The magnetization curve of the spin-(5/2, ½) Heisenberg cross-coupled ladder

Each cell n ∈ ℤ has spins aₙ and bₙ of lengths 5/2 and ½ (ħ = 1), and

H = H₀ − h Sᶻ_total, with H₀ = Σₙ [aₙ·aₙ₊₁ + bₙ·bₙ₊₁ + aₙ·bₙ + aₙ·bₙ₊₁ + bₙ·aₙ₊₁].

Bound M, the ground state's Sᶻ per cell, for h ≥ 0.

Bounds on energies, M and h are rounded outwards (lower ones down, upper ones up). Widths come from the printed bounds.

Let e(h) be the ground-state energy per cell. At h = 8, the translates of

K = a₁·a₂ + b₁·b₂ + 0.5 a₁·b₁ + 0.5 a₂·b₂ + a₁·b₂ + b₁·a₂ − 4 aᶻ₁ − 4 aᶻ₂ − 4 bᶻ₁ − 4 bᶻ₂

add up to H. The lowest sectors of K begin at −15.75 for total Sᶻ = 2 (16 states), −16.75 for 3 (12), −16.75 for 4 (8) and −15.75 for 5 (4). So e(8) ≥ −16.75.

Below, L ≤ e comes in the same way from clusters of up to six spins, with the best added operator that cancels between translates. These are separate certificates, which are not printed, and L(8) = −16.392 improves on the bound from K. A matrix-product state with ⟨H₀⟩ ≤ ε and magnetization m (both rounded safely) gives e ≤ U = ε − hm, rounded up. Reversing all spins shows that M ≥ 0 for h > 0. A ground state at h is a trial state at h′, so (h′ − h)M ≤ U(h) − L(h′), and the best h′ on each side gives the last column. A cluster certificate proves M = 3 for h > 12.001.

h | ε | m | U | L | proved M
0 | −8.8701 | 0 | −8.8701 | −9.25001 | within ±0.35
1 | −8.7694 | 0.1913 | −8.9607 | −9.298 | 0 to 0.57
2 | −8.4303 | 0.4165 | −9.2633 | −9.566 | 0.006 to 0.82
3 | −7.8405 | 0.6521 | −9.7968 | −10.096 | 0.24 to 1.06
4 | −6.9951 | 0.8936 | −10.5695 | −10.886 | 0.50 to 1.31
5 | −5.8916 | 1.1387 | −11.5851 | −11.906 | 0.74 to 1.55
6 | −4.5281 | 1.3866 | −12.8477 | −13.183 | 0.98 to 1.78
7 | −2.9026 | 1.6367 | −14.3595 | −14.684 | 1.22 to 2.02
8 | −1.0116 | 1.8888 | −16.122 | −16.392 | 1.46 to 2.26
9 | 1.1521 | 2.1433 | −18.1376 | −18.387 | 1.74 to 2.48
10 | 3.5988 | 2.4008 | −20.4092 | −20.63 | 2.02 to 2.68
11 | 6.3735 | 2.665 | −22.9415 | −23.084 | 2.31 to 2.81
12 | 10.25001 | 3 | −25.74999 | −25.75001 | 2.66 to 3
13 | 10.25 | 3 | −28.75 | −28.75 | 3

The trial magnetization rises at every step of this grid until it saturates.

At h = 6, the rows 4 and 8 give (−10.886 + 12.8477)/2 ≤ M ≤ (−12.8477 + 16.392)/2. That interval depends on the cluster (a run of sites in the order a₁, b₁, a₂, …) as follows.

best of up to three clusters of each length, by the sum of both L | L(4) | L(8) | M(6) | width, as a part of saturation | time
a₁…b₂ | −11.75001 | −16.75 | 0.54 to 1.96 | 47% | 0.2 s
a₁…a₃ | −11 | −16.465 | 0.92 to 1.81 | 30% | 2 s
first table (up to 6 spins) | −10.886 | −16.392 | 0.98 to 1.78 | 27% | 9 s

The rounded table can't prove an exactly flat plateau, but it limits how wide one can be. A state of magnetization M has ⟨H₀⟩ ≥ L + hM for every row of the first table. To be a ground state it must lie at or below every trial energy, which is possible only between the fields listed here for chosen values of M.

M | ⟨H₀⟩ ≥ | lowest h | highest h
0 | −9.25001 | 0 | (−8.4303 + 9.25001)/0.4165 ≤ 1.97
1 | −6.886 | (−6.886 + 7.8405)/(1 − 0.6521) ≥ 2.74 | (−4.5281 + 6.886)/(1.3866 − 1) ≤ 6.10
2 | −0.387 | (−0.387 + 2.9026)/(2 − 1.6367) ≥ 6.92 | (3.5988 + 0.387)/(2.4008 − 2) ≤ 9.95